A quantum Hall bilayer at total filling 1 of graphene's N = 3 Landau level, with bare Coulomb repulsion

Spin-polarized electrons, half in each of two infinite planes, are confined to graphene's N = 3 Landau level, at total filling ν = 1, with no tunnelling. Lengths are in magnetic lengths ℓ, and energies in e²/ℓ. The pair potential is v(r) = 1/r, with transform v̂(k) = 2π/k. The level's form factor is F = 1 − (5/4)x + (1/4)x² − (1/96)x³, with x = k². Between the layers it is v_o = v(√(r² + d²)), for separations d = 0.4, 1 and 3. We bound ε, the least interaction energy per particle less the uniform mean field, in this projected model.

Bounds are rounded outwards: lower ones and their terms down, and upper ones (the trial states' energies) up. Gaps and percentages come from the printed numbers.

A particle has on average aₘ ≥ 0 partners of relative angular momentum m in its own layer, and bₘ ≥ 0 in the other. The guiding centres Rⱼ have three nonnegative structure factors s = ⟨|Σⱼσⱼ exp(ik·Rⱼ)|²⟩/N, averaged over angles. In s₊, σ = 1 and the mean density's peak is removed; in s₋, σ = ±1 by layer; and in sₓ, σ flips the layer. With [f] = ∫s f exp(−x/2) dx, x = k² and Laguerre's Lₘ(x),

aₘ = 1 − 2(−1)ᵐ + ([Lₘ]₊ + [Lₘ]₋)/2, bₘ = 1 + ([Lₘ]₊ − [Lₘ]₋)/2, [Lₘ]ₓ = (−1)ᵐ(2 − bₘ).

The last relation holds because swapping a pair's labels is, by the statistics, swapping its positions. Likewise aₘ = 0 for even m. With U_± = F²(v̂ ± v̂_o)/(8π), ε = ε₀ + ([U₊]₊ + [U₋]₋)/2, where ε₀ = −½∫(U₊ + U₋) exp(−x/2) dx = −0.31517, rounded down. Since s ≥ 0, any W ≤ U has [W] ≤ [U], and any Y ≥ 0 has [Y] ≥ 0. A certificate is a W whose moment the constraints bound from below. Interval arithmetic proves each inequality for all x > 0.

d = 0.4.
W₊ = 0.011015L₀ + 0.000005L₁ + 0.006345L₂ − 0.00001L₃ + 0.00624L₄ + 0.006795L₅ + 0.00353L₆ + 0.00012L₇ = 0.03404 − 0.09362x + 0.167175x²/2 − 0.1677x³/6 + 0.097365x⁴/24 − 0.030495x⁵/120 + 0.00437x⁶/720 − 0.00012x⁷/5040 ≤ U₊
W₋ = 0.011065L₀ − 0.000005L₁ + 0.006345L₂ + 0.00001L₃ + 0.00623L₄ + 0.006825L₅ + 0.00353L₆ + 0.00014L₇ = 0.03414 − 0.09392x + 0.167895x²/2 − 0.16868x³/6 + 0.098205x⁴/24 − 0.030945x⁵/120 + 0.00451x⁶/720 − 0.00014x⁷/5040 ≤ U₋
Y = 0.00009L₀ + 0.00001L₁ − 0.00002L₃ − 0.00001L₄ − 0.00003L₅ − 0.00002L₇ = 0.00002 + 0.00038x − 0.00084x²/2 + 0.00106x³/6 − 0.00086x⁴/24 + 0.00045x⁵/120 − 0.00014x⁶/720 + 0.00002x⁷/5040 ≥ 0

x | 0.5 | 1.1 | 2 | 2.9 | 4 | 6.5 | 7.9 | 10
U₊ | 0.1180 | 0.0029 | 0.0943 | 0.1333 | 0.0805 | 0.0444 | 0.2985 | 0.9637
W₊ | 0.0049 | 0.0005 | 0.0147 | 0.0222 | 0.0110 | 0.0206 | 0.1424 | 0.4942
U₋ | 0.0166 | 0.0006 | 0.0260 | 0.0437 | 0.0306 | 0.0209 | 0.1521 | 0.5394
W₋ | 0.0049 | 0.0006 | 0.0148 | 0.0223 | 0.0110 | 0.0208 | 0.1426 | 0.4937
Y | 0.0001 | 0.0001 | 0.00005 | 0.00002 | 0.0001 | 0.0001 | 0.0001 | 0.0004

So [W₊]₊ + [W₋]₋ − [Y]ₓ = 0.08056 − 0.06808ν + 0.00004b₀ + 0.01362a₅ + 0.00026a₇, and ε ≥ −0.31517 + 0.00624 = −0.30893.

d = 1.
W₊ = 0.01448L₀ + 0.008355L₂ − 0.000005L₃ + 0.00798L₄ + 0.00891L₅ + 0.00463L₆ + 0.000275L₇ = 0.044625 − 0.12287x + 0.220545x²/2 − 0.22324x³/6 + 0.131605x⁴/24 − 0.042465x⁵/120 + 0.006555x⁶/720 − 0.000275x⁷/5040 ≤ U₊
W₋ = 0.0145L₀ + 0.008365L₂ + 0.000005L₃ + 0.00799L₄ + 0.00892L₅ + 0.00464L₆ + 0.000285L₇ = 0.044705 − 0.12314x + 0.221105x²/2 − 0.22394x³/6 + 0.132165x⁴/24 − 0.042745x⁵/120 + 0.006635x⁶/720 − 0.000285x⁷/5040 ≤ U₋
Y = 0.00002L₀ + 0.00001L₂ − 0.00001L₃ + 0.00001L₄ − 0.00001L₅ + 0.00001L₆ − 0.00001L₇ = 0.00002 + 0.00003x − 0.00012x²/2 + 0.00022x³/6 − 0.00024x⁴/24 + 0.00016x⁵/120 − 0.00006x⁶/720 + 0.00001x⁷/5040 ≥ 0

x | 0.5 | 1 | 2.3 | 4.2 | 6.3 | 10 | 15.3 | 41.4
U₊ | 0.1004 | 0.00004 | 0.0927 | 0.0515 | 0.0211 | 0.7834 | 0.6222 | 5080
W₊ | 0.0064 | −0.00004 | 0.0247 | 0.0098 | 0.0178 | 0.6430 | 0.5915 | 5080
U₋ | 0.0341 | 0.00002 | 0.0594 | 0.0398 | 0.0179 | 0.7198 | 0.5978 | 5070
W₋ | 0.0064 | −0.00005 | 0.0247 | 0.0098 | 0.0179 | 0.6429 | 0.5933 | 5000
Y | 0.00002 | 0.00002 | 0.00001 | 0.00002 | 0.00005 | 0.0008 | 0.0081 | 129

So [W₊]₊ + [W₋]₋ − [Y]ₓ = 0.10494 − 0.08925ν + 0.01783a₅ + 0.00056a₇, and ε ≥ −0.31517 + 0.00784 = −0.30733.

d = 3.
W₊ = 0.0151L₀ + 0.0087L₂ + 0.00825L₄ + 0.0093L₅ + 0.00485L₆ + 0.00035L₇ = 0.04655 − 0.12845x + 0.2313x²/2 − 0.23525x³/6 + 0.13975x⁴/24 − 0.04575x⁵/120 + 0.0073x⁶/720 − 0.00035x⁷/5040 ≤ U₊
W₋ = W₊ ≤ U₋

x | 0.5 | 1 | 1.5 | 2 | 4 | 6.1 | 6.2 | 10
U₊ | 0.07533 | 0.00003 | 0.02530 | 0.06102 | 0.05569 | 0.00993 | 0.01431 | 0.7516
W₊ | 0.00669 | −0.00001 | 0.00846 | 0.02019 | 0.01447 | 0.00962 | 0.01412 | 0.6673
U₋ | 0.05921 | 0.00003 | 0.02405 | 0.05929 | 0.05542 | 0.00992 | 0.01429 | 0.7515

So [W₊]₊ + [W₋]₋ = 0.109 − 0.0931ν + 0.0186a₅ + 0.0007a₇, and ε ≥ −0.31517 + 0.00795 = −0.30722.

Upper bounds come from Hartree–Fock states. In a coherent one every electron is in the layers' even superposition, and in a staggered one each layer has its own shifted copy of the pattern.

State | d = 0.4 | d = 1 | d = 3
coherent uniform occupation | −0.2797 | −0.2531 | −0.2162
staggered stripes | −0.2705 (period 7.8) | −0.2683 (period 7.1) | −0.2674 (period 6.8)
staggered triangular Wigner crystal | −0.2478 | −0.2461 | −0.2452
staggered square Wigner crystal | −0.2494 | −0.2453 | −0.2434
staggered square crystal of 2-particle bubbles | −0.2566 | −0.2535 | −0.2511

Optimized lower bounds follow, first from the pair constraints up to a given m, and last with one group of them left out.

Constraints | d = 0.4 | d = 1 | d = 3 | Time
s ≥ 0 alone | −0.3152 | −0.3152 | −0.3152 | –
m ≤ 1 | −0.3152 | −0.3152 | −0.3152 | 0.2 s
m ≤ 3 | −0.3152 | −0.3152 | −0.3152 | 0.2 s
m ≤ 5 | −0.3136 | −0.3132 | −0.3131 | 0.2 s
m ≤ 7 | −0.3089 | −0.3073 | −0.3070 | 0.2 s
m ≤ 11 | −0.3081 | −0.3058 | −0.3054 | 0.4 s
m ≤ 15 | −0.3080 | −0.3058 | −0.3054 | 0.7 s
m ≤ 19 | −0.3080 | −0.3058 | −0.3054 | 0.8 s
m ≤ 19 without the statistics' zeros | −0.3081 | −0.3064 | −0.3062 | –
m ≤ 18 without aₘ ≥ 0 | −0.3143 | −0.3142 | −0.3142 | –
m ≤ 19 without bₘ ≥ 0 | −0.3081 | −0.3058 | −0.3054 | –
m ≤ 19 without sₓ ≥ 0 | −0.3080 | −0.3058 | −0.3054 | –

With gaps relative to the best trial energy:
At d = 0.4, −0.3080 ≤ ε ≤ −0.2797 (10%).
At d = 1, −0.3058 ≤ ε ≤ −0.2683 (14%), so the coherent uniform state (Halperin's 111) isn't the ground state.
At d = 3, −0.3054 ≤ ε ≤ −0.2674 (14%), so the coherent uniform state (Halperin's 111) isn't the ground state.

The first amplitudes at the relaxations' optima are uncertified, and 0 means under 0.0005.

m | 0 | 1 | 2 | 3 | 4 | 5 | 6 | 7
pseudopotential Vₘ in a layer | 0.470 | 0.349 | 0.345 | 0.310 | 0.306 | 0.282 | 0.247 | 0.214
d = 0.4, Vₘ across | 0.413 | 0.336 | 0.317 | 0.293 | 0.278 | 0.257 | 0.233 | 0.210
d = 0.4, aₘ | 0 | 2.26 | 0 | 0.93 | 0 | 0 | 0 | 4.40
d = 0.4, bₘ | 0.21 | 1.73 | 0 | 2.53 | 0.79 | 2.74 | 0.39 | 0.13
d = 1, Vₘ across | 0.350 | 0.305 | 0.283 | 0.264 | 0.248 | 0.231 | 0.214 | 0.199
d = 1, aₘ | 0 | 2.25 | 0 | 1.09 | 0 | 0 | 0 | 3.47
d = 1, bₘ | 0.11 | 1.74 | 0 | 2.63 | 0.42 | 3.18 | 0.78 | 0
d = 3, Vₘ across | 0.228 | 0.214 | 0.203 | 0.193 | 0.184 | 0.175 | 0.168 | 0.161
d = 3, aₘ | 0 | 2.26 | 0 | 1.12 | 0 | 0 | 0 | 3.31
d = 3, bₘ | 0.003 | 1.71 | 0.19 | 2.32 | 0.96 | 3.16 | 0.24 | 0.70